Moment hierarchy for the spin-1/2 Heisenberg model on a bond-depleted checkerboard lattice, J = (1, 1, 1, 1)

Spins 1/2 sit on an infinite checkerboard lattice with 1/6 of its bonds removed. Its 2D cell has four sites (A, B1, B2, C), and B1(−1,0) is B1 shifted by (−1,0) cells. Each cell's ten bonds form four symmetry classes:
class 1, J₁ = 1: A–B1, A–B1(−1,0), A–B2, A–B2(−1,0) (making one-dimensional strands)
class 2, J₂ = 1: B1–C, B1–C(1,0), B2–C(0,1), B2–C(1,1) (making one-dimensional strands)
class 3, J₃ = 1: B1–B2 (making dimers)
class 4, J₄ = 1: A–A(1,0) (making chains)
H = Σ J Sᵢ·Sⱼ counts each bond once, with ħ = 1. Bound the ground-state energy per site, e.

Bounds and proved ranges are rounded outwards (lower ends down, upper ends up), and a tiny safety margin can shift even round values. Gaps and percentages come from the printed numbers.

Let c₁, c₂, c₃, c₄ be the means of ⟨S·S⟩ over each class. Then e = c₁ + c₂ + 0.25 c₃ + 0.25 c₄. Adding angular momenta shows 4c₂ ≥ −3/2 on a four-arm star (C, B1, B1(−1,0), B2(0,−1), B2(−1,−1)), 2c₁ + c₄ ≥ −3/4 on a triangle (A, B2, A(1,0)) and 2c₁ + c₃ ≥ −3/4 on a triangle (A, B1, B2). Multiplying by 0.25, 0.25 and 0.25 and summing gives e ≥ −0.7500.

Any state bounds e from above. These repeat a unit along the given cell vectors, perhaps with commuting or disjoint gates on top, so that interval arithmetic can evaluate them on the infinite lattice.
optimized unit | repeated by | e ≤
four unentangled spins | (1,0) (0,1) | −0.375 + 10⁻⁶
four spins with 10 commuting gates exp(−iθSᶻSᶻ), one a bond, in local axes | (1,0) (0,1) | −0.5336
one 16-site cluster | (2,1) (2,−1) | −0.5239
one 16-site cluster joined by three 4-site gates | (2,1) (2,−1) | −0.5657

The matrix ⟨P†Q⟩ over any list of operators is positive semidefinite in every state. A ground state averaged over symmetries keeps its energy, so entries can be equated under translations and 4 point operations, and many vanish or coincide by spin symmetries and time reversal. Optimizing over the remaining entries, or moments, is a semidefinite program, whose dual certificate is verified in interval arithmetic. Lists are centred on A, B1 and C, with 1 included, and reach is the sum of an operator's sites' distances from the centre, in bonds. For example, with A, B1, A(1,0) as sites 0 to 2, the matrix's real part, summed over components, includes
P \ Q | S₀ | S₁ | S₂ | iS₀×S₁ | iS₀×S₂
S₀ | 3/4 | c₁ | c₄ | −c₁ | −c₄
S₁ | c₁ | 3/4 | c₁ | c₁ | 0
S₂ | c₄ | c₁ | 3/4 | 0 | c₄
iS₀×S₁ | −c₁ | c₁ | 0 | 3/8 − (1/2)c₁ | (1/2)c₁
iS₀×S₂ | −c₄ | 0 | c₄ | (1/2)c₁ | 3/8 − (1/2)c₄

rung | operators added (how many at each centre) | moments | e ≥ | relative gap to −0.5657 | uncertified c₁, c₂, c₃, c₄ | seconds
1 | Sᵢ to reach 1 (7+6+5) | 14 | −1.1251 | 99% | −0.25, −0.75, −0.26, −0.26 | <0.1
2 | Sᵢ to reach 3 (37+37+35) | 100 | −1.1251 | 99% | −0.52, −0.75, 0.30, 0.30 | <0.1
3 | Sᵢ·Sⱼ on bonds to reach 3 (26+22+20) | 191 | −0.8166 | 44% | −0.21, −0.50, −0.21, −0.22 | <0.1
4 | Sᵢ×Sⱼ on bonds to reach 4 (36+30+32) | 483 | −0.6318 | 12% | −0.20, −0.36, −0.13, −0.18 | 0.2
5 | rank-2 SᵢSⱼ on bonds to reach 3 (26+22+20) | 483 | −0.6318 | 12% | −0.20, −0.36, −0.13, −0.18 | 0.2
6 | products of spins two steps apart to reach 2 (63+54+54) | 1054 | −0.6245 | 10% | −0.21, −0.35, −0.12, −0.16 | 0.9
7 | three-spin products to reach 2 (60+40+24) | 1345 | −0.6213 | 9.8% | −0.21, −0.35, −0.11, −0.14 | 1
8 | Sᵢ·Sⱼ on bonds to reach 6 (72+76+72); Sᵢ×Sⱼ on bonds to reach 7 (110+111+104); rank-2 SᵢSⱼ on bonds to reach 6 (72+76+72); three-spin products to reach 3 (124+100+88) | 4414 | −0.6057 | 7.1% | −0.23, −0.35, −0.04, −0.06 | 37
Rank 2 is the symmetric traceless part of the tensor product, and pairs two steps apart get all three products. Three-spin products live on connected triples, as Sᵢ(Sⱼ·Sₖ) and Sᵢ·(Sⱼ×Sₖ). The levels of a four-arm star require 4c₂ ≥ −1.5, but rungs 1, 2 and 3 have −3.00, −3.00 and −2.00. Rung 4 has −1.44.

Starting from rung 7's −0.6213, each group of operators is either dropped or extended by one shell, and the extensions' gains were used to choose rung 8:
operators | e ≥ if dropped | next reach (how many) | moments | e ≥ if extended
Sᵢ | −0.6356 | 4 (69+66+61) | 2155 | −0.6205
Sᵢ·Sⱼ on bonds | −0.6215 | 4 (36+30+32) | 1468 | −0.6212
Sᵢ×Sⱼ on bonds | −0.6336 | 5 (58+55+56) | 2002 | −0.6131
rank-2 SᵢSⱼ on bonds | −0.6213 | 4 (36+30+32) | 1468 | −0.6213
products of spins two steps apart | −0.6281 | 3 (147+114+78) | 2083 | −0.6203
three-spin products | −0.6245 | 3 (124+100+88) | 1778 | −0.6102
Dropping Sᵢ costs most, 0.0143 or 26% of that rung's gap. Of the extensions that were run, that of three-spin products gains most, 0.0111 or 20% of that rung's gap. Adding Sᵢ·Sⱼ on bonds gained 0.3085 at first, but only 0.0002 of that is lost by dropping them now.

Rung 8 raises the −0.7500 worked out above to −0.6057, with a separate certificate that isn't printed. So −0.6057 ≤ e ≤ −0.5657, which is 0.1907 to 0.2307 below the unentangled state's −0.375. Diagonalizing 20 sites with periods (3,1) (2,−1) gives an uncertified −0.5953. Minimizing and maximizing a mean under rung 7 and e ≤ −0.5657 bounds it too.
symmetry-averaged mean | rung 8, uncertified | best trial state | proved range
c₁ | −0.232 | −0.326 | −0.364 to 0.013
c₂ | −0.349 | −0.329 | −0.369 to −0.269
c₃ | −0.040 | 0.176 | not run
c₄ | −0.056 | 0.178 | −0.468 to 0.247
S·S on A–C (2 steps) | 0.127 | not run | −0.149 to 0.242
S·S on A–C(1,0) (2 steps) | 0.099 | not run | −0.141 to 0.230
S·S on A–B1(0,1) (3 steps) | −0.106 | not run | −0.324 to 0.184
S·S on A–B1(1,1) (3 steps) | −0.099 | not run | not run
S·S on A–A(0,1) (4 steps) | 0.081 | not run | not run

At other values of J₃, rung 7 and a state with commuting gates, its repeating unit and angles chosen afresh for each row, give these bounds, beside the rung's uncertified means:
J₃ | e ≥ | e ≤ | relative gap | c₁ | c₂ | c₃ | c₄ | S·S on A–C
0.25 | −0.6411 | −0.5731 | 12% | −0.34 | −0.35 | 0.18 | 0.12 | 0.19
0.5 | −0.6304 | −0.5598 | 13% | −0.33 | −0.35 | 0.16 | 0.10 | 0.18
0.75 | −0.6223 | −0.5467 | 14% | −0.30 | −0.35 | 0.10 | 0.05 | 0.16
1.25 | −0.6372 | −0.5555 | 15% | −0.10 | −0.35 | −0.34 | −0.35 | 0.05
1.5 | −0.6611 | −0.5801 | 14% | −0.06 | −0.34 | −0.41 | −0.40 | 0.04
2 | −0.7171 | −0.6381 | 12% | −0.04 | −0.33 | −0.48 | −0.44 | 0.03